Raising a lower bound with dressed operators: 8 electrons in 7 orbitals of NF²⁺ at 1.70 Å

NF²⁺, with its nuclei 1.70 Å apart along z. We keep 8 electrons in 7 atom-centred combinations of RHF/cc-pVDZ orbitals, and freeze the other 6. They are 1 = s(F), 2 = sp(N→F), 3 = p(F→N), 4 = px(F), 5 = py(F), 6 = px(N), 7 = py(N).

Let a_p and b_p remove an up and a down electron from orbital p, and E_pq = a_p†a_q + b_p†b_q. Then H = Σ h_pq E_pq + ½ Σ (pq|rs) (E_pq E_rs − δ_qr E_ps) is defined by these rounded integrals, with h_pq = h_qp and (pq|rs) = (qp|rs) = (rs|pq). Any others are set to zero. That can drop small repulsion integrals, apart from their mean field, which we add to h. With that and the rounding, this H is only a model of the active space. Energies are in millihartree.
h11 = −7490, h22 = −4394, h33 = −6763, h44 = −6746, h55 = −6746, h66 = −3796, h77 = −3796, h12 = −170, h13 = −257, h23 = −119, h46 = 11, h57 = 11
(11|11) = 943, (11|22) = 359, (11|33) = 911, (11|44) = 923, (11|55) = 923, (11|66) = 292, (11|77) = 292, (22|22) = 865, (22|33) = 389, (22|44) = 356, (22|55) = 356, (22|66) = 693, (22|77) = 693, (33|33) = 962, (33|44) = 872, (33|55) = 872, (33|66) = 309, (33|77) = 309, (44|44) = 977, (44|55) = 879, (44|66) = 293, (44|77) = 291, (55|55) = 977, (55|66) = 291, (55|77) = 293, (66|66) = 734, (66|77) = 659, (77|77) = 734
(12|12) = 4, (13|13) = 180, (14|14) = 187, (15|15) = 187, (23|23) = 8, (26|26) = 49, (27|27) = 49, (34|34) = 50, (35|35) = 50, (45|45) = 49, (67|67) = 37
(11|12) = 13, (11|13) = −9, (11|23) = −18, (11|46) = −10, (11|57) = −10, (22|12) = −27, (22|13) = 68, (22|23) = 17, (33|12) = 14, (33|13) = 32, (33|23) = −13, (33|46) = −8, (33|57) = −8, (44|12) = 10, (44|13) = 16, (44|23) = −15, (44|46) = −11, (44|57) = −9, (55|12) = 10, (55|13) = 16, (55|23) = −15, (55|46) = −9, (55|57) = −11, (66|12) = −24, (66|13) = 45, (66|23) = 4, (66|46) = −2, (66|57) = −2, (77|12) = −24, (77|13) = 45, (77|23) = 4, (77|46) = −2, (77|57) = −2
(12|13) = −9, (13|23) = 17, (13|46) = 4, (13|57) = 4, (14|16) = −4, (14|24) = 3, (14|26) = 8, (14|34) = 13, (14|36) = 4, (15|17) = −4, (15|25) = 3, (15|27) = 8, (15|35) = 13, (15|37) = 4, (16|26) = −3, (17|27) = −3, (23|46) = 2, (23|57) = 2, (24|26) = 3, (25|27) = 3, (26|34) = 4, (27|35) = 4

E₀ is the lowest energy of this finite-basis H for 8 electrons with total spin 0. ⟨H⟩ is linear in the moments γ_pq = ⟨E_pq⟩ and Γ(pq|rs) = ⟨E_pq E_rs⟩ − δ_qr γ_ps, the spin-free one- and two-electron reduced density matrices (RDMs). As H is real, we can take the state to be real, with γ_pq = γ_qp and Γ(pq|rs) = Γ(rs|pq) = Γ(qp|sr). Minimizing ⟨H⟩ over all values of the moments that meet a chosen set of necessary conditions is a semidefinite program, and gives a lower bound (the variational 2-RDM method, or bootstrap).

Our operators are the excitations E_pq, the triplet excitations M_pq = √6 b_p†a_q, the singlet pairs S_pq = b_q a_p + b_p a_q, the triplet pairs T_pq = √6 a_q a_p, the hole pairs S† and T†, and c_p = √2 a_p and c†. The square roots only clear fractions. Averaging a state over all directions of its spin leaves γ and Γ unchanged, so we always do so, for trial states too. Then γ and Γ determine the averages of our operators' products. Normal ordering gives
⟨E_pq†E_rs⟩ = δ_pr γ_qs + Γ(qp|rs)
⟨M_pq†M_rs⟩ = 3δ_pr γ_qs − Γ(qp|rs) − 2Γ(qs|rp)
⟨S_pq†S_rs⟩ = Γ(pr|qs) + Γ(ps|qr)
⟨T_pq†T_rs⟩ = Γ(pr|qs) − Γ(ps|qr)
For holes, add 2δ_pq w_rs + 2δ_rs w_pq − δ_ps w_rq − δ_rq w_ps to each Γ(pq|rs), where w = δ − γ.

The N-representability conditions that we impose are:
- Sum rules, two for the number of electrons and one for the total spin: Σ γ_pp = 8, Σ_r Γ(pq|rr) = 7γ_pq and Σ_r Γ(pr|rq) = −2γ_pq.
- Box bounds: 0 ≤ γ_pp ≤ 2, 0 ≤ Γ(pp|qq) ≤ 4, and any other γ is within ±1 and Γ within ±2.
- ⟨A†A⟩ ≥ 0 for each single operator A above.
- The square O†O has ⟨O†O⟩ ≥ 0 for every real combination O of the operators in a chosen basis, so that their moment matrix ⟨A†B⟩ is positive semidefinite. It has a block for each type of operator, and the constant 1 counts as type E. Complete blocks give the P (S, T), Q (S†, T†) and G (E, M) conditions.

This H is small enough to diagonalize, so we do that first. To make a trial state, we take the main kets of the exact lowest state, and optimize and round their amplitudes. This trial state, which we don't normalize, gives an upper bound. In its kets, pq creates the singlet pair a_p†b_q† + a_q†b_p†, and pp creates a_p†b_p†.
ψ = 50|11 23 44 57⟩ + 50|11 23 46 55⟩ + 45|11 22 44 55⟩ + 43|11 23 44 55⟩ + 37|11 33 44 57⟩ + 37|11 33 46 55⟩ + 16|11 33 44 55⟩ + 14|11 22 44 57⟩ + 14|11 22 46 55⟩ + 14|11 33 46 57⟩ + 11|11 26 34 55⟩ + 11|11 27 35 44⟩ + 6|11 33 44 77⟩ + 6|11 33 55 66⟩ + 5|11 23 46 57⟩ − 4|13 22 44 57⟩ − 4|13 22 46 55⟩ − 4|22 33 44 55⟩ + 3|11 23 44 77⟩ + 3|11 23 55 66⟩ + 3|11 33 45 67⟩ − 3|11 44 55 66⟩ − 3|11 44 55 77⟩ − 3|13 22 44 55⟩ + 2|12 33 44 57⟩ + 2|12 33 46 55⟩ + |11 24 37 56⟩ + |12 33 46 57⟩
Its energy is U ≈ −33075.823. The orbitals hold 1.99, 0.88, 1.12, 1.58, 1.58, 0.42 and 0.42 electrons, each rounded separately. By the gap we mean U minus the lower bound, and by a gain or loss a rise or fall of the lower bound. We also solve with complete blocks beforehand, and use that bound and E₀ to judge our progress and decide when to stop.

We start with the operators that act only within orbitals {1, 2, 3, 6}:
Block E: 1, E11, E12, E13, E16, E21, E22, E23, E26, E31, E32, E33, E36, E61, E62, E63, E66
Block M: M11, M12, M13, M16, M21, M22, M23, M26, M31, M32, M33, M36, M61, M62, M63, M66
Block S: S11, S12, S13, S16, S22, S23, S26, S33, S36, S66
Block S†: S11†, S12†, S13†, S16†, S22†, S23†, S26†, S33†, S36†, S66†
Block T: T12, T13, T16, T23, T26, T36
Block T†: T12†, T13†, T16†, T23†, T26†, T36†
Block c: c1, c2, c3, c6
Block c†: c1†, c2†, c3†, c6†
The bound is then −36542.

The solver's cost grows with the size of the moment matrix, so here we add dressed operators: fixed combinations of up to 7 terms, each of which takes only one row. To find candidates, we take the matrix that each block would have if it were complete, as 1 − θ times its value at the minimizer plus θ times its value in ψ. We search it for small submatrices with a negative eigenvalue, and round the lowest eigenvectors of the most promising. There are three ways to use each: imposing only its own square, adding it to the basis as one operator, so that it can mix with the others in its block, and adding each of its terms separately. Each way includes the one before. At each step we try each candidate as one operator, and keep the one that gains most. Afterwards we compare the three ways for the winner and a random sample of the others. Choices are made before rounding, and ties or very near ties are broken arbitrarily. Gains, losses and computed bounds follow from the rounded gaps, so a very small gain or loss shows as zero. Moments, matrix entries, weights and other diagnostics are each rounded from unrounded values, so they can disagree in the last digits, or show as zero when small. Numbers are computed in floating point unless they are called proved. Proved bounds are rounded outwards, and the windows between them come from the printed numbers. By the minimizer we mean the optimal moments, taken near their analytic centre if they aren't unique.

The dual solution is a certificate: it writes ⟨H⟩ as the bound plus nonnegative terms, such as weighted squares. A term's slack is its value in ψ, so the slacks add up to the gap and show where the bound, or ψ, falls short. In a tight certificate, an operator's square can therefore have a large weight only if the operator nearly annihilates ψ. A certificate's split into squares isn't unique, so squares that we quote in different places can come from different splits.

Step 1. The gap is 3466. We try 26 candidates, and show 6.
Terms with most slack, taking at most one from each block: the square of S77† with weight 253 has 592; 187(2 + Γ(14|14)) has 374.
The off-diagonal moments that lower the minimizer's energy most, relative to ψ, are Γ(14|14) = −2 (0.00 in ψ; coefficient 187 in ⟨H⟩, counting every term with this moment), Γ(15|15) = −2 (0.00 in ψ; coefficient 187 in ⟨H⟩) and Γ(13|77) = −2 (−0.02 in ψ; coefficient 90 in ⟨H⟩).
The minimizer has Γ(15|71) = 2 (−0.50 in ψ; coefficient −8 in ⟨H⟩) and γ77 = 1.00 (0.42 in ψ). For A = T17†, B = T37†, C = T15† and D = T27†,
⟨A†A⟩ = 6 − 3γ11 − 3γ77 + Γ(11|77) − Γ(17|71) = 0
⟨A†B⟩ = −3γ13 + Γ(13|77) − Γ(17|73) = −3.92, ⟨B†B⟩ = 6 − 3γ33 − 3γ77 + Γ(33|77) − Γ(37|73) = 2.38
⟨A†C⟩ = −3γ57 + Γ(11|57) − Γ(15|71) = −3, ⟨B†C⟩ = Γ(13|57) − Γ(17|53) = −2, ⟨C†C⟩ = 6 − 3γ11 − 3γ55 + Γ(11|55) − Γ(15|51) = 0.02
⟨A†D⟩ = −3γ12 + Γ(12|77) − Γ(17|72) = −0.29, ⟨B†D⟩ = −3γ23 + Γ(23|77) − Γ(27|73) = −3.77, ⟨C†D⟩ = Γ(12|57) − Γ(17|52) = 0, ⟨D†D⟩ = 6 − 3γ22 − 3γ77 + Γ(22|77) − Γ(27|72) = 0.59
So O = A + 0.9B + 0.8C + 0.6D has ⟨O†O⟩ = −17, against 0.5 in ψ.
θ | O | ⟨O†O⟩ | in ψ | gain from its square | as one operator | as separate terms
0 | E15 + 0.8 E51 | −2.6 | 0.27 | 297 | 297 | 338
0 | S44 + S55 + 0.6 S12 + 0.6 S13 + 0.6 S33 + 0.5 S11 | −42 | 7.3 | 299 | 720 | 862
0 | S44† + S55† + 0.6 S11† + 0.6 S12† + 0.6 S13† + 0.6 S33† | −46 | 0.2 | 353 | 1173 | 1173
0.7 | T23 − T46 | −3.9 | 0.09 | 0 | 0 | 0
0 | T17† + 0.9 T37† + 0.8 T15† + 0.6 T27† | −17 | 0.5 | 29 | 29 | 140
0 | T17† + 0.8 T15† + 0.7 T37† | −11 | 1.1 | 32 | 32 | 103
We keep S44† + S55† + 0.6 S11† + 0.6 S12† + 0.6 S13† + 0.6 S33†. Since S13† puts an electron into the nearly full s(F), it nearly annihilates ψ, and its square averages to only 0.010 there.

Step 2. The gap is 2293. We try 27 candidates, and show 5.
Slack in each block or other part of the certificate, leaving out any that rounds to zero: box bounds 1326, single operators 783, E 168, M 3, S 9, S† 4.
The minimizer has Γ(27|27) = −2 (−0.01 in ψ; coefficient 49 in ⟨H⟩), Γ(22|22) = 0.04 and Γ(77|77) = 0.00. For O = S22 + S77,
⟨O†O⟩ = 2Γ(22|22) + 2Γ(77|77) + 4Γ(27|27) = 0.08 + 0.00 − 8.00 = −7.92, against 0.37 in ψ.
θ | O | ⟨O†O⟩ | in ψ | gain from its square | as one operator | as separate terms
0 | E12 − 0.8 E77 | −2.5 | 0.22 | 107 | 1322 | 1322
0 | S22 + S77 | −7.9 | 0.37 | 97 | 183 | 183
0 | S22† + 0.9 S77† + 0.8 S57† − 0.7 S11† + 0.7 S46† + 0.6 S66† | −34 | 2.4 | 11 | 35 | 237
0.7 | S16† + 0.8 S34† − 0.6 S14† | −10 | <0.1 | 40 | 49 | 56
0.7 | T23 − T46 | −3.9 | 0.09 | 0 | 0 | 0
We keep E12 − 0.8 E77. Since E12 puts an electron into the nearly full s(F), it nearly annihilates ψ, and its square averages to only 0.0086 there.

Step 3. The gap is 971. We try 26 candidates, and show 5.
Terms with most slack: 49(2 + Γ(27|27)) has 98; 37(2 + Γ(67|67)) has 74.
Off the diagonal, the energy is lowered most by Γ(27|27) = −2 (−0.01 in ψ; coefficient 49 in ⟨H⟩), Γ(14|41) = −1.99 (−1.58 in ψ; coefficient 187 in ⟨H⟩), Γ(67|67) = −2 (0.00 in ψ; coefficient 37 in ⟨H⟩) and Γ(44|46) = 2 (0.46 in ψ; coefficient −22 in ⟨H⟩).
The minimizer has Γ(15|71) = 2 (−0.50 in ψ; coefficient −8 in ⟨H⟩) and γ57 = 1 (0.50 in ψ; coefficient 22 in ⟨H⟩). For A = T15† and B = T17†,
⟨A†A⟩ = 6 − 3γ11 − 3γ55 + Γ(11|55) − Γ(15|51) = 0.01
⟨A†B⟩ = −3γ57 + Γ(11|57) − Γ(15|71) = −3, ⟨B†B⟩ = 6 − 3γ11 − 3γ77 + Γ(11|77) − Γ(17|71) = 0.01
So O = A + B has ⟨O†O⟩ = −6.0, against 0.02 in ψ.
θ | O | ⟨O†O⟩ | in ψ | gain from its square | as one operator | as separate terms
0.7 | M46 + M57 + 0.7 M11 − 0.7 M13 − 0.7 M32 − 0.6 M22 | −64 | 0.4 | 143 | 206 | 212
0 | S22 + 0.8 S46 + 0.6 S57 + 0.6 S77 − 0.5 S11 | −20 | 2.2 | 13 | 26 | 226
0 | T15† + T17† | −6.0 | 0.02 | 11 | 11 | 11
0.7 | T17† + 0.9 T15† + 0.6 T37† + 0.4 T27† | −11 | 0.2 | 12 | 12 | 82
0 | c4† + 0.4 c6† | −0.48 | 0.27 | 1 | 1 | 1
We keep M46 + M57 + 0.7 M11 − 0.7 M13 − 0.7 M32 − 0.6 M22.

Step 4. The gap is 765. We try 29 candidates, and show 6.
The minimizer has Γ(27|27) = −2 (−0.01 in ψ; coefficient 49 in ⟨H⟩), Γ(25|27) = −2 (0.00 in ψ; coefficient 6 in ⟨H⟩), Γ(22|22) = 0.06, Γ(55|77) = 0.97, Γ(57|75) = 0.97, Γ(57|77) = −0.55 and Γ(77|77) = 0. For O = S22 + 0.8 S77 + 0.6 S57,
⟨O†O⟩ = 2Γ(22|22) + 1.28Γ(77|77) + 0.36[Γ(55|77) + Γ(57|75)] + 3.2Γ(27|27) + 2.4Γ(25|27) + 1.92Γ(57|77) = 0.12 + 0.00 + 0.70 − 6.40 − 4.80 − 1.06 = −11.44, against 0.7 in ψ.
θ | O | ⟨O†O⟩ | in ψ | gain from its square | as one operator | as separate terms
0 | E46 − E55 + 0.9 E13 + 0.9 E22 + 0.9 E57 + 0.8 E64 + 0.8 E75 | −43 | 4.7 | 7 | 88 | 255
0.7 | M27 − 0.8 M52 − 0.7 M25 + 0.7 M37 + 0.6 M17 + 0.3 M71 | −39 | 1.4 | 4 | 4 | 117
0.7 | S66 + S77 | −8.0 | 0.02 | 74 | 184 | 184
0 | S22 + 0.8 S77 + 0.6 S57 | −11 | 0.7 | 20 | 45 | 201
0.7 | T67 + 0.9 T56 + 0.5 T45 − 0.4 T47 | −10 | 0.9 | 1 | 1 | 6
0 | T24† + 0.7 T26† | −5.0 | 0.84 | 2 | 11 | 11
We keep S66 + S77.

Step 5. The gap is 581. We try 30 candidates, and show 5.
Slack by part: box bounds 518, single operators 11, E 30, M 10, S 8, S† 4.
Off the diagonal, the energy is lowered most by Γ(14|41) = −1.99 (−1.58 in ψ; coefficient 187 in ⟨H⟩), Γ(44|46) = 2 (0.46 in ψ; coefficient −22 in ⟨H⟩) and Γ(55|57) = 2 (0.46 in ψ; coefficient −22 in ⟨H⟩).
The minimizer has Γ(17|73) = 2 (0.01 in ψ; coefficient 0 in ⟨H⟩). For A = S17† and B = S37†,
⟨A†A⟩ = 2 − γ11 − γ77 + Γ(11|77) + Γ(17|71) = 0.01
⟨A†B⟩ = −γ13 + Γ(13|77) + Γ(17|73) = 1.99, ⟨B†B⟩ = 2 − γ33 − γ77 + Γ(33|77) + Γ(37|73) = 0.79
So O = A − 0.8B has ⟨O†O⟩ = −2.7, against 0.47 in ψ.
θ | O | ⟨O†O⟩ | in ψ | gain from its square | as one operator | as separate terms
0 | E46 − 0.9 E55 + 0.9 E57 + 0.8 E22 | −16 | 1.8 | 8 | 110 | 196
0.7 | E46 + 0.8 E22 + 0.8 E57 + 0.7 E13 − 0.7 E55 − 0.5 E44 + 0.5 E64 | −27 | 1.5 | 16 | 111 | 225
0 | M13 + 0.7 M77 | −4.1 | 0.61 | 38 | 80 | 80
0 | S17† − 0.8 S37† | −2.7 | 0.47 | 43 | 43 | 49
0 | c6 − 0.4 c4 | −0.48 | 0.27 | 3 | 3 | 3
We keep E46 + 0.8 E22 + 0.8 E57 + 0.7 E13 − 0.7 E55 − 0.5 E44 + 0.5 E64. To see why E22 and E44 go together, note that E22|11 23 44 57⟩ = 0.5 E44|11 23 44 57⟩. So this ket of ψ is annihilated by E22 − 0.5 E44. Its square averages to 0.32 in ψ, against 1.1 for E22 alone.

Step 6. The gap is 470. We try 30 candidates, and show 4.
Terms with most slack: 26(2 − Γ(17|73)) has 52; 16(2 + Γ(14|26)) has 32; 16(2 + Γ(15|27)) has 32.
The minimizer has Γ(14|16) = 2 (0.00 in ψ; coefficient −8 in ⟨H⟩) and Γ(14|26) = −2 (0.00 in ψ; coefficient 16 in ⟨H⟩). For A = M16, B = M41 and C = M42,
⟨A†A⟩ = 3γ66 − 2Γ(11|66) − Γ(16|61) = 0.01
⟨A†B⟩ = −3Γ(14|16) = −6, ⟨B†B⟩ = 3γ11 − 2Γ(11|44) − Γ(14|41) = 0.74
⟨A†C⟩ = −2Γ(14|26) − Γ(16|24) = 4, ⟨B†C⟩ = 3γ12 − 2Γ(12|44) − Γ(14|42) = 4.77, ⟨C†C⟩ = 3γ22 − 2Γ(22|44) − Γ(24|42) = 0.00
So O = A + B − 0.9C has ⟨O†O⟩ = −27, against 1.4 in ψ.
θ | O | ⟨O†O⟩ | in ψ | gain from its square | as one operator | as separate terms
0 | M16 + M41 − 0.9 M42 | −27 | 1.4 | 14 | 32 | 66
0.7 | S46 + 0.8 S22 − 0.6 S44 + 0.5 S57 + 0.5 S66 − 0.3 S11 | −19 | 1.4 | 3 | 10 | 54
0 | S46† − 0.9 S11† + 0.9 S22† + 0.9 S57† + 0.5 S12† + 0.5 S23† | −33 | 1.6 | 31 | 52 | 55
0.7 | T23 − 0.8 T46 − 0.8 T57 − 0.3 T12 | −8.2 | 0.24 | 0 | 0 | 0
We keep S46† − 0.9 S11† + 0.9 S22† + 0.9 S57† + 0.5 S12† + 0.5 S23†. The operator S23† + 0.9 S22† puts an electron into the bonding combination of p(F→N) and sp(N→F), φ3 + 0.9φ2 (where φ_p is orbital p), which already holds 1.81 electrons. So its square averages to only 0.20 in ψ, against 1.3 for S23† alone.

Step 7. The gap is 418. We try 29 candidates, and show 6.
Slack by part: box bounds 344, single operators 13, E 39, M 8, S 5, S† 7, T 1, T† 1.
Off the diagonal, the energy is lowered most by Γ(13|55) = −2 (−0.08 in ψ; coefficient 32 in ⟨H⟩), Γ(12|44) = −1.66 (0.12 in ψ; coefficient 20 in ⟨H⟩), Γ(44|46) = 2 (0.46 in ψ; coefficient −22 in ⟨H⟩) and Γ(55|57) = 2 (0.46 in ψ; coefficient −22 in ⟨H⟩).
The minimizer has Γ(15|17) = 2 (0.00 in ψ; coefficient −8 in ⟨H⟩) and Γ(14|16) = −1.73 (0.00 in ψ; coefficient −8 in ⟨H⟩). For A = S11†, B = S46† and C = S57†,
⟨A†A⟩ = 4 − 4γ11 + 2Γ(11|11) = 0.00
⟨A†B⟩ = 2Γ(14|16) = −3.46, ⟨B†B⟩ = 2 − γ44 − γ66 + Γ(44|66) + Γ(46|64) = 0.49
⟨A†C⟩ = 2Γ(15|17) = 4, ⟨B†C⟩ = Γ(45|67) + Γ(47|65) = 4, ⟨C†C⟩ = 2 − γ55 − γ77 + Γ(55|77) + Γ(57|75) = 1.44
So O = A + B − 0.9C has ⟨O†O⟩ = −20, against 1.4 in ψ.
θ | O | ⟨O†O⟩ | in ψ | gain from its square | as one operator | as separate terms
0 | M46 + 0.9 M44 + 0.9 M64 | −22 | 1.7 | 11 | 12 | 34
0 | S11† + S46† − 0.9 S57† | −20 | 1.4 | 2 | 3 | 3
0.7 | S11† + 0.8 S46† − 0.8 S57† | −16 | 1.0 | 2 | 3 | 3
0.7 | T23 − T46 | −8.0 | 0.09 | 14 | 42 | 42
0 | T46† + T57† + 0.8 T12† + 0.8 T13† − 0.8 T23† | −38 | 0.1 | 68 | 117 | 117
0 | T12† + T46† | −8.0 | 0.03 | 24 | 59 | 59
We keep T46† + T57† + 0.8 T12† + 0.8 T13† − 0.8 T23†.

Step 8. The gap is 301. We try 30 candidates, and show 5.
Off the diagonal, the energy is lowered most by Γ(13|55) = −2 (−0.08 in ψ; coefficient 32 in ⟨H⟩), Γ(12|44) = −1.64 (0.12 in ψ; coefficient 20 in ⟨H⟩), Γ(44|46) = 2 (0.46 in ψ; coefficient −22 in ⟨H⟩) and Γ(55|57) = 2 (0.46 in ψ; coefficient −22 in ⟨H⟩).
The minimizer has Γ(22|57) = −2 (0.42 in ψ; coefficient 0 in ⟨H⟩) and Γ(12|55) = 2 (0.12 in ψ; coefficient 20 in ⟨H⟩). For A = T25†, B = T15† and C = T27†,
⟨A†A⟩ = 6 − 3γ22 − 3γ55 + Γ(22|55) − Γ(25|52) = 0.72
⟨A†B⟩ = −3γ12 + Γ(12|55) − Γ(15|52) = 2.76, ⟨B†B⟩ = 6 − 3γ11 − 3γ55 + Γ(11|55) − Γ(15|51) = 0.02
⟨A†C⟩ = −3γ57 + Γ(22|57) − Γ(25|72) = −4.20, ⟨B†C⟩ = Γ(12|57) − Γ(17|52) = 2.24, ⟨C†C⟩ = 6 − 3γ22 − 3γ77 + Γ(22|77) − Γ(27|72) = 2.51
So O = A − 0.9B + 0.8C has ⟨O†O⟩ = −13, against 1.1 in ψ.
θ | O | ⟨O†O⟩ | in ψ | gain from its square | as one operator | as separate terms
0 | E17 − 0.9 E37 | −3.1 | 0.20 | 44 | 44 | 50
0.7 | T47 + T56 − 0.5 T67 | −6.5 | 0.08 | 1 | 1 | 9
0 | T15† − T25† − 0.7 T27† + 0.4 T37† | −15 | 1.4 | 1 | 1 | 3
0 | T25† − 0.9 T15† + 0.8 T27† | −13 | 1.1 | 2 | 2 | 3
0.7 | T25† − 0.7 T15† + 0.7 T27† + 0.6 T17† + 0.5 T35† | −15 | 0.6 | 1 | 1 | 26
We keep E17 − 0.9 E37.

Step 9. The gap is 257.3. We try 30 candidates, and show 5.
The minimizer has Γ(17|72) = 2 (−0.01 in ψ; coefficient −6 in ⟨H⟩), γ77 = 0.97, Γ(17|71) = −0.96 and Γ(27|72) = −0.76. For O = E17 − E27,
⟨O†O⟩ = [γ77 + Γ(17|71)] + [γ77 + Γ(27|72)] − 2Γ(17|72) = 0.01 + 0.21 − 4.00 = −3.78, against 0.20 in ψ.
θ | O | ⟨O†O⟩ | in ψ | gain from its square | as one operator | as separate terms
0 | E17 − E27 | −3.8 | 0.20 | 22.7 | 22.7 | 29.6
0.7 | E46 − 0.8 E57 − 0.7 E13 − 0.5 E22 + 0.4 E21 − 0.4 E75 | −15 | 0.7 | 12.4 | 43.0 | 133.7
0.7 | M27 − 0.8 M25 + 0.8 M37 − 0.7 M51 | −30 | 1.5 | 2.6 | 2.6 | 4.2
0 | M16 − M41 + M42 | −30 | 1.5 | 4.6 | 7.7 | 11.8
0 | S46 − S57 + 0.8 S55 + 0.8 S66 − 0.6 S13 − 0.6 S44 | −49 | 1.8 | 6.9 | 20.8 | 44.4
We keep E46 − 0.8 E57 − 0.7 E13 − 0.5 E22 + 0.4 E21 − 0.4 E75. Note that E57|11 23 44 57⟩ = E46|11 23 46 55⟩ and E57|11 27 35 44⟩ = −0.5 E46|11 23 46 55⟩. In ψ, |11 23 44 57⟩, |11 27 35 44⟩ and |11 23 46 55⟩ have amplitudes 50, 11 and 50, so they cancel in E57 − 0.89 E46. Its square averages to 0.067 in ψ, against 0.80 for E57 alone.

Step 10. The gap is 214.3. We try 30 candidates, and show 4.
Off the diagonal, the energy is lowered most by Γ(13|55) = −2 (−0.08 in ψ; coefficient 32 in ⟨H⟩), Γ(12|44) = −1.64 (0.12 in ψ; coefficient 20 in ⟨H⟩), Γ(44|46) = 2 (0.46 in ψ; coefficient −22 in ⟨H⟩) and Γ(55|57) = 2 (0.46 in ψ; coefficient −22 in ⟨H⟩).
θ | O | ⟨O†O⟩ | in ψ | gain from its square | as one operator | as separate terms
0.7 | E55 − 0.9 E12 + 0.9 E13 − 0.9 E44 + 0.8 E46 − 0.7 E57 | −21 | 0.5 | 9.6 | 29.2 | 103.4
0.7 | M57 + 0.8 M55 + 0.8 M75 | −20 | 1.4 | 7.5 | 7.8 | 29.2
0 | S46† − 0.9 S57† − 0.7 S13† + 0.6 S11† − 0.6 S12† − 0.4 S22† | −36 | 1.6 | 6.0 | 11.3 | 11.3
0.7 | T56 + 0.9 T47 | −3.3 | 0.07 | 2.5 | 2.5 | 2.6
We keep E55 − 0.9 E12 + 0.9 E13 − 0.9 E44 + 0.8 E46 − 0.7 E57.

Step 11. The gap is 185.1. We try 30 candidates, and show 5.
Terms with most slack: the square of E22 + 0.91 E66 + 0.88 E77 − 2.32 + … with weight 362 has 28; 12(2 − Γ(17|72)) has 24; 39(1 − γ57) has 19.
The minimizer has Γ(17|72) = 2 (−0.01 in ψ; coefficient −6 in ⟨H⟩), γ77 = 0.53, Γ(17|71) = −0.52 and Γ(27|72) = −0.39. For O = E17 − E27,
⟨O†O⟩ = [γ77 + Γ(17|71)] + [γ77 + Γ(27|72)] − 2Γ(17|72) = 0.01 + 0.14 − 4.00 = −3.85, against 0.20 in ψ.
θ | O | ⟨O†O⟩ | in ψ | gain from its square | as one operator | as separate terms
0 | E17 − E27 | −3.9 | 0.20 | 23.2 | 23.2 | 27.3
0.7 | M17 − 0.7 M52 + 0.6 M51 | −16 | 0.6 | 3.4 | 3.4 | 4.0
0.7 | S46 − 0.9 S57 − 0.6 S22 − 0.5 S12 − 0.5 S13 + 0.3 S11 | −29 | 2.9 | 5.1 | 9.5 | 14.8
0 | S27 − 0.9 S17 | −3.3 | 0.37 | 21.9 | 21.9 | 24.2
0.7 | S46† − S57† − 0.8 S13† + 0.7 S11† − 0.7 S12† + 0.3 S66† | −42 | 1.3 | 5.6 | 11.4 | 11.4
We keep E17 − E27.

Step 12. The gap is 161.9. We try 29 candidates, and show 6.
The minimizer has Γ(46|46) = 2 (0.02 in ψ; coefficient 0 in ⟨H⟩), γ44 = 1.53, γ66 = 0.42, Γ(44|44) = 1.06 and Γ(66|66) = 0.00. For O = S44† − 0.7 S66†,
⟨O†O⟩ = [4 − 4γ44 + 2Γ(44|44)] + 0.49[4 − 4γ66 + 2Γ(66|66)] − 2.8Γ(46|46) = 0.00 + 1.14 − 5.60 = −4.46, against 1.1 in ψ.
θ | O | ⟨O†O⟩ | in ψ | gain from its square | as one operator | as separate terms
0 | M37 − 0.9 M51 + 0.7 M27 − 0.7 M52 | −28 | 1.4 | 3.6 | 3.6 | 10.6
0 | S13 − S46 + S57 | −21 | 2.7 | 2.0 | 9.5 | 14.7
0.7 | S46 − 0.9 S57 − 0.6 S22 − 0.5 S12 − 0.5 S13 + 0.3 S11 | −29 | 2.9 | 5.0 | 9.4 | 14.7
0 | S44† − 0.7 S66† | −4.5 | 1.1 | 16.8 | 21.1 | 21.1
0 | T67 − 0.5 T45 | −1.2 | 0.80 | 0.0 | 0.0 | 0.0
0 | c6 − 0.6 c4 | −0.23 | 0.39 | 4.2 | 4.4 | 4.4
We keep S44† − 0.7 S66†.

With 12 dressed operators, the bound is −33216.6 and the gap is 140.8. We stop here to keep the program small. The operators' squares alone would leave a gap of 2620, and their separate terms (19 new operators) would leave 62.8.
For comparison, a greedy search with up to 12 plain operators picks these, with the gap after each: E77 → 2144; S44† and S55† → 970; S77 → 787; E14 → 654; M57 → 549; E46 → 445; E57 → 352; M77 → 262.1; M46 → 220.9; S57† → 189.1; T57† → 125.9.

Completing every block, which gives all of P, Q and G, would leave a gap of 24.43. Adding the T1 and T2 conditions as well, ⟨O†O + OO†⟩ ≥ 0 for every cubic O, would leave 12.72.

The sum-of-squares certificate for the conditions that we chose, rounded to rational numbers and verified in exact arithmetic, proves E₀ ≥ −33216.7. These are some of its main squares:
weight | operator | slack
354 | E77 + 0.99 E22 + 0.98 E66 − 1.74 + … | 23
85 | S12† + 0.49 S22† + 0.46 S23† + 0.09 S44† + … | 2
79 | E33 + 0.51 E11 + 0.42 E22 − 2.54 + … | 12
61 | E66 + 0.66 E77 + 0.56 E22 − 1.83 + … | 4
57 | S44† − 0.06 S66† − 0.04 S55† + … | 1
19 | M32 − 0.38 M33 − 0.36 M23 + 0.26 M22 + … | 3
Note that S22†|11 33 44 57⟩ = −S23†|11 23 44 57⟩. These kets have amplitudes 37 and 50 in ψ, so they cancel in S22† + 0.74 S23†. Its square averages to 0.091 in ψ, against 0.86 for S22† alone.

With the trial state, we have proved −33216.7 ≤ E₀ ≤ −33075.8, a window of 140.9. Our earlier diagonalization gave E₀ ≈ −33078.9, so the lower bound is off by 137.8 and the upper by 3.1.